A moment hierarchy for spins 1/2 on a polyhedron of 4 triangles, 8 pentagons and 4 hexagons

All 24 sites have spin s = 1/2. H = Σ J Sᵢ·Sⱼ over 38 bonds:
J = 1 on the path 1–2–…–24, 1–15, 1–18, 2–8, 3–13, 4–7, 5–7, 5–12, 6–10, 9–19, 11–21, 14–22, 16–23, 17–23, 17–24, 20–24
It has 1.7×10⁷ states and 8 site symmetries. Enclose its ground-state energy E₀.

Bounds are rounded outwards (lower ones down, upper ones up). Gaps and percentages come from the printed bounds.

Luttinger–Tisza. As a matrix, J + diag(μ) ⪰ 0 for μ = 2.79 on {1,2,9,11,13,14,19,21}, 2.74 on {3,10,15,20}, 2.01 on {4,6,16,24}, 1.9 on {5,7,17,23} and 2.24 on {8,12,18,22}. Then H + ½Σ μSᵢ² is a sum of squares, and E₀ ≥ −½Σ μ s(s+1) = −½(8×2.79×0.75 + 4×2.74×0.75 + 4×2.01×0.75 + 4×1.9×0.75 + 4×2.24×0.75) ≥ −21.705. With s² instead, unentangled states have ⟨H⟩ ≥ −7.235.

Or split H into solvable pieces and their symmetry images, and add up the minima. S(A) sums the spins on the sites A:
  0.5 S₅·S(4,6,7,12) ≥ −0.5×(1/2)×(2 + 1) = −0.75; likewise S₇·S(4,5,6,8), S₁₇·S(16,18,23,24) and S₂₃·S(16,17,22,24)
  0.5 S₁·S(2,15,18) ≥ −0.5×(1/2)×(3/2 + 1) = −0.625 [8 images]
  0.5 S₃·S(2,4,13) ≥ −0.5×(1/2)×(3/2 + 1) = −0.625; likewise S₁₀·S(6,9,11), S₁₅·S(1,14,16) and S₂₀·S(19,21,24)
  0.5 S₄·S(3,5,7) ≥ −0.5×(1/2)×(3/2 + 1) = −0.625; likewise S₆·S(5,7,10), S₁₆·S(15,17,23) and S₂₄·S(17,20,23)
  0.5 S₈·S(2,7,9) ≥ −0.5×(1/2)×(3/2 + 1) = −0.625; likewise S₁₂·S(5,11,13), S₁₈·S(1,17,19) and S₂₂·S(14,21,23)
Pairs in several pieces get their full J: 2×0.5 = 1 on 1–2, 1–15, 1–18, 3–4, 4–5, 5–7, 5–12 (and pairs equivalent by symmetry). So E₀ ≥ −4×0.75 − 8×0.625 − 4×0.625 − 4×0.625 − 4×0.625 = −15.5. Luttinger–Tisza's optimum would make 0.5 S₁·S(2,15,18) ≈ −1.05, below its minimum.

Singlets on 1–2, 3–13, 4–7, 5–12, 6–10, 8–9, 11–21, 14–22, 15–16, 17–18, 19–20, 23–24 give E₀ ≤ −12×0.75 = −9.

Matrix-product states of spin 0 keeping 10, 30, 100 and 300 multiplets (8 s) certify E₀ ≤ −11.761, −11.826, −11.833 and −11.833. From below, minimize ⟨H⟩ over moments that obey ⟨O†O⟩ ≥ 0 for O in a growing span of operators, and two commutator conditions that any ground state meets. Quadratics are Sᵢ·Sⱼ, Sᵢ×Sⱼ and the symmetric traceless tensors SᵢᵃSⱼᵇ. Gaps are relative to the best trial energy, −11.833:
  the identity and the 24 spins, which is Luttinger–Tisza with the best μ (51 moments, <0.1 s): E₀ ≥ −21.667, gap 83%
  + quadratics on the 38 bonds (333 moments, 0.3 s): E₀ ≥ −13.371, gap 13%
  + quadratics on 108 pairs within distance 2 (1809 moments, 6 s): E₀ ≥ −12.904, gap 9.1%
  + ⟨[H, Sᵢ·Sⱼ×Sₖ]⟩ = 0 on connected sites (1809 moments, 5 s): E₀ ≥ −12.888, gap 8.9%
  + ⟨[O†, [H, O]]⟩ ≥ 0 on bonds (1809 moments, 7 s): E₀ ≥ −12.708, gap 7.4%
So −0.5295 ≤ E₀/24 ≤ −0.4930. Entanglement gains at least −7.235 + 11.833 = 4.598, and the enclosure's width, 0.875, is 19% of that.

The quadratics gain 8.763 in reaching −12.904. That bound falls to −13.041 (2% of the gain lost) without Sᵢ·Sⱼ, falls to −13.388 (6% of the gain lost) without Sᵢ×Sⱼ and falls to −12.918 (under 1% of the gain lost) without the tensors.

Uncertified mean ⟨Sᵢ·Sⱼ⟩ in the last relaxation (trial state in brackets), for 62 of the 276 pairs:
  distance 1: −0.370 (−0.307) on 4 pairs like 1–2, −0.365 (−0.403) on 8 pairs like 1–15, −0.387 (−0.400) on 8 pairs like 1–18, −0.342 (−0.102) on 4 pairs like 3–4, −0.339 (−0.465) on 8 pairs like 4–5, −0.004 (0.217) on 2 pairs like 5–7, −0.281 (−0.123) on 4 pairs like 5–12
  distance 2: 0.174 (0.176) on 8 pairs like 1–3
  distance 3: −0.075 (0.002) on 8 pairs like 1–4
  distance 4: 0.055 (0.012) on 8 pairs like 1–5
The pieces' gap of 31% arises as the trial state's unrounded correlations give 0.5 S₅·S(4,6,7,12) ≈ −0.42 against −0.75, 0.5 S₁·S(2,15,18) ≈ −0.55 against −0.625, 0.5 S₃·S(2,4,13) ≈ −0.45 against −0.625, 0.5 S₄·S(3,5,7) ≈ −0.52 against −0.625 and 0.5 S₈·S(2,7,9) ≈ −0.46 against −0.625.

With ⟨H⟩ at most the trial energy, quadratics and commutators certify that in any ground state ⟨Sᵢ·Sⱼ⟩, averaged over the 2 pairs like 5–7, is in [−0.668, 0.25], which leaves its sign open. Likewise S(S+1) ≤ 11.4, so the total spin is at most 2.